A particle on a tree of five sites with four leads

A particle hops with amplitude −1 along the bonds 1–2, 2–3, 2–4, 4–5, and along semi-infinite chains: three at site 1 and one at site 2. The graph's sites have energies ε, and the chains' sites 0. Is the bottom of the spectrum, E₀, a bound state below the band edge −2?
  (a) ε = (0, 0, 0, 0, 0)
  (b) ε = (0, 0, 1, 1, 0)
  (c) ε = (0, 1, 0, 0, 0)
  (d) ε = (1, 0, 0, 0, 0)

Bounds are rounded outwards (lower ones down, upper ones up). Percentages come from the rounded numbers as printed.

(a) No hopping is positive, so for any positive ψ, H minus the ratios Hψ/ψ is a sum of squares. The least ratio is therefore a lower bound, even if ψ is not normalizable. Let ψ change by a factor x with each step out along a chain, where the ratio is then −x − 1/x. With x = 1/2 and ψ = (23, 22, 9, 11, 5), Hψ on the graph is
  −22 − 69/2 = −113/2, −23 − 9 − 11 − 11 = −54, −22, −22 − 5 = −27, −11
The least ratio is −113/46 there and −5/2 outside, so E₀ ≥ −5/2 = −2.5.

For an upper bound, take x = 1/2 and ψ = (8, 7, 3, 3, 1). A chain at site i has the amplitudes ψᵢx, ψᵢx², …, which add ψᵢ²x²/(1 − x²) to the squared norm and −2ψᵢ²x/(1 − x²) to the energy. Over the chains Σψᵢ² = 241, so ⟨H⟩ = [−2(56 + 21 + 21 + 3) − 241·(4/3)]/[132 + 241·(1/3)] = −1570/637 ≤ −2.4646. As that is below −2, the particle binds.

Hence −2.5 ≤ E₀ ≤ −2.4646, a gap of 7.6% of the trial state's binding energy (2.4646 − 2 = 0.4646). Numerically (uncertified) E₀ ≈ −2.4686, so the lower bound has 89% of the slack.

(b) With x = 6/11 and ψ = (25, 20, 6, 7, 3), Hψ is
  −20 − 450/11 = −670/11, −25 − 6 − 7 − 120/11 = −538/11, 6 − 20 = −14, 7 − 20 − 3 = −16, −7
The least ratio is −269/110 there and −157/66 outside, so E₀ ≥ −269/110 ≥ −2.4455.

For an upper bound, take x = 1/2 and ψ = (7, 6, 2, 2, 1). Over the chains Σψᵢ² = 183, so ⟨H⟩ = [−2(42 + 12 + 12 + 2) + 4 + 4 − 183·(4/3)]/[94 + 183·(1/3)] = −12/5 = −2.4. As that is below −2, the particle binds.

Hence −2.4455 ≤ E₀ ≤ −2.4, a gap of 11% of the trial state's binding energy (2.4 − 2 = 0.4). Numerically E₀ ≈ −2.4063, so the lower bound has 86% of the slack.

(c) With x = 4/7 and ψ = (27, 16, 7, 9, 4), Hψ is
  −16 − 324/7 = −436/7, 16 − 27 − 7 − 9 − 64/7 = −253/7, −16, −16 − 4 = −20, −9
The least ratio is −436/189 there and −65/28 outside, so E₀ ≥ −65/28 ≥ −2.3215.

For an upper bound, take x = 3/5 and ψ = (7, 4, 2, 2, 1). Over the chains Σψᵢ² = 163, so ⟨H⟩ = [−2(28 + 8 + 8 + 2) + 16 − 163·(15/8)]/[74 + 163·(9/16)] = −6106/2651 ≤ −2.3032. As that is below −2, the particle binds.

Hence −2.3215 ≤ E₀ ≤ −2.3032, a gap of 6.0% of the trial state's binding energy (2.3032 − 2 = 0.3032). Numerically E₀ ≈ −2.3059, so the lower bound has 85% of the slack.

(d) With x = 3/5 and ψ = (17, 25, 11, 14, 7), Hψ is
  17 − 25 − 153/5 = −193/5, −17 − 11 − 14 − 15 = −57, −25, −25 − 7 = −32, −14
The least ratio is −16/7 there and −34/15 outside, so E₀ ≥ −16/7 ≥ −2.2858.

For an upper bound, take x = 3/5 and ψ = (6, 9, 4, 5, 2). Over the chains Σψᵢ² = 189, so ⟨H⟩ = [−2(54 + 36 + 45 + 10) + 36 − 189·(15/8)]/[162 + 189·(9/16)] = −9734/4293 ≤ −2.2674. As that is below −2, the particle binds.

Hence −2.2858 ≤ E₀ ≤ −2.2674, a gap of 6.9% of the trial state's binding energy (2.2674 − 2 = 0.2674). Numerically E₀ ≈ −2.2679, so the lower bound has 97% of the slack.